Diamagnetism and the Landau bound combined

A particle in the plane has H = Π² + V, where Π = p − A and ħ = 2m = 1. The field curl A is B = 6, and V = 3r. Enclose its lowest energy E₀ over all angular momenta.

Bounds are rounded outwards (lower ones down, upper ones up). Gaps and percentages come from the rounded numbers as printed.

As [Π₁, Π₂] = iB, Π² − B is a square. By the diamagnetic inequality also Π² ≥ div W − W² for any radial field W, with div W = W′ + W/r. Mixing them in shares θ and 1 − θ gives H ≥ U = V + θB + (1 − θ)(div W − W²).

θ = 1 has U = 3r + 6, and so E₀ ≥ 6.

θ = 0 with W = 1 has
  U = 3r + (1/r − 1) = 3r − 1 + 1/r
  r(U − 17/7) = 3r² − 24r/7 + 1 = 3(r − 4/7)² + 1/49 ≥ 0
so E₀ ≥ 17/7 > 2.428.

θ = 9/10 with W = 2 has
  U = 3r + (9/10)·6 + (1/10)(2/r − 4) = 3r + 5 + 1/(5r)
  r(U − 13/2) = 3r² − 3r/2 + 1/5 = 3(r − 1/4)² + 1/80 ≥ 0
so E₀ ≥ 13/2 = 6.5.

Upper bound. Take A azimuthal, of size 3r. Radial states see the potential 9r² + 3r. The state ψ = e^(−a²r²/2) has ⟨rⁿ⁺²⟩/⟨rⁿ⟩ = (n + 2)/(2a²) and ⟨r⟩ = √π/(2a), and kinetic energy a². So ⟨H⟩ = a² + 9/a² + 3√π/(2a), which has a minimum near a = 1.84, and a = 9/5 gives E₀ ≤ 81/25 + 25/9 + 5√π/6 = 1354/225 + 5√π/6 < 7.495.

So 6.500 ≤ E₀ ≤ 7.495, a gap of 16% of ⟨Π²⟩ (6.04). Numerically (uncertified) E₀ ≈ 7.4873. On the same scale the lower bounds 6.000, 2.428 and 6.500 miss it by 25%, 84% and 16%, and the upper by 0.13%.